Casimir inequalities for the spin-½ Heisenberg chain of corner-sharing hexagons

Each cell n ∈ ℤ has spins aₙ, bₙ, cₙ, dₙ and fₙ of length ½ (ħ = 1), and

H = Σₙ [aₙ·bₙ + aₙ·cₙ + dₙ·aₙ₊₁ + fₙ·aₙ₊₁ + bₙ·dₙ + cₙ·fₙ].

Bound the ground-state energy per cell, e, in exact rationals by adding angular momenta.

Bounds and percentage ranges are rounded outwards (lower ends down, upper ends up), but a fraction's decimal after ≈ is rounded to the nearest. The gap and percentages come from the printed bounds.

Averaged over n, let x = ⟨aₙ·bₙ + aₙ·cₙ + dₙ·aₙ₊₁ + fₙ·aₙ₊₁⟩/4 and y = ⟨bₙ·dₙ + cₙ·fₙ⟩/2, so that e = 4x + 2y. A block here is two groups of spins, with one coupling inside each and one between them. The pairs in a group of total length A add up to [A(A + 1) − Σs(s + 1)]/2, and groups of lengths A ≥ B have a scalar product in [−B(A + 1), AB]. A block's lowest level, averaged over its images under the lattice's symmetries, is a linear inequality on the means, and a linear program combines these.

Single bonds give x ≥ −3/4 and y ≥ −3/4, so e ≥ −3 − 3/2 = −9/2 = −4.5.

Blocks of three spins:
- a₁·(b₁ + c₁) ≥ −½×(1 + 1), so x ≥ −1/2 (the last optimum had −3/4).
- b₁·(a₁ + d₁) ≥ −½×(1 + 1), so x + y ≥ −1 (was −3/2).
Then e = 2x + 2(x + y) ≥ −1 − 2 = −3. An optimal point is x = −1/2, y = −1/2.

Blocks of four spins:
- a₂·(d₁ + f₁ + b₂) ≥ −½×(3/2 + 1), so x ≥ −5/12 (was −1/2).
Then e = 2x + 2(x + y) ≥ −5/6 − 2 = −17/6 ≈ −2.8333. An optimal point is x = −5/12, y = −7/12.

Blocks of five spins:
- a₂·(d₁ + f₁ + b₂ + c₂) ≥ −½×(2 + 1), so x ≥ −3/8 (was −5/12).
Then e = 2x + 2(x + y) ≥ −3/4 − 2 = −11/4 = −2.75. An optimal point is x = −3/8, y = −5/8. Such blocks of six gain nothing in x and y alone.

All two-group blocks of up to six among seven consecutive spins (ordered a₁, b₁, c₁, d₁, f₁, a₂, …), with 12 unknowns, stay at −11/4.

From above, take products of blocks in which two groups at full length are coupled to their least total spin. The projection theorem gives the moments, and a bond between blocks has their product. Periods of 1 and 2 cells were searched.
- Single spins, repeated every two cells: point a₁, d₁, f₁, b₂, c₂ up and b₁, c₁, a₂, d₂, f₂ down. Then x = −1/4 and y = −1/4, so e ≤ −3/2 = −1.5.
- Pairs, repeated every two cells: couple a₁ with c₁ to a singlet, so that ⟨a₁·c₁⟩ = −3/4; likewise b₁ with d₁; likewise f₁ with a₂; likewise b₂ with d₂; likewise c₂ with f₂. Then x = (6×0 − 2×3/4)/8 = −3/16 and y = (−3×3/4 + 0)/4 = −9/16, so e ≤ −15/8 = −1.875.
- Up to five spins, repeated every two cells: couple d₁ + f₁ + b₂ + c₂ (spin 2) with a₂ to total spin 3/2, pointing down, so that, for example, ⟨d₁·a₂⟩ = −3/8, ⟨dᶻ₁⟩ = −9/20 and ⟨aᶻ₂⟩ = 3/10; likewise d₂ + f₂ + b₃ + c₃ with a₃, pointing up. Then x = −3/8 and y = −81/400, so e ≤ −381/200 = −1.905.

Numerically, weighted clusters of 13 spins certify e ≥ −2.450 (0.3 s for the best cluster tried), and a matrix-product state of bond dimension 32 certifies e ≤ −2.400 (0.9 s). The gap between the rational bounds −11/4 and −381/200 is 0.845, about 35% of |e| ≈ 2.400. By the numerical bounds, the rational lower bound's own error is 35 to 42% of that gap.

The matrix-product state has x = −0.322 and y = −0.556 (uncertified). Its excess over −11/4 is the sum of each inequality's slack times its multiplier:

inequality | slack | multiplier | product
x ≥ −3/8 | 0.053 | 2 | 0.106
x + y ≥ −1 | 0.122 | 2 | 0.244

These products, from the rounded means, add up to 0.350.

With coupling J on the y bonds, e = 4x + 2Jy. The inequalities above give:

J | optimal x, y | e ≥
0 to 2 | −3/8, −5/8 | −3/2 − (5/4)J
2 to 4 | −1/4, −3/4 | −1 − (3/2)J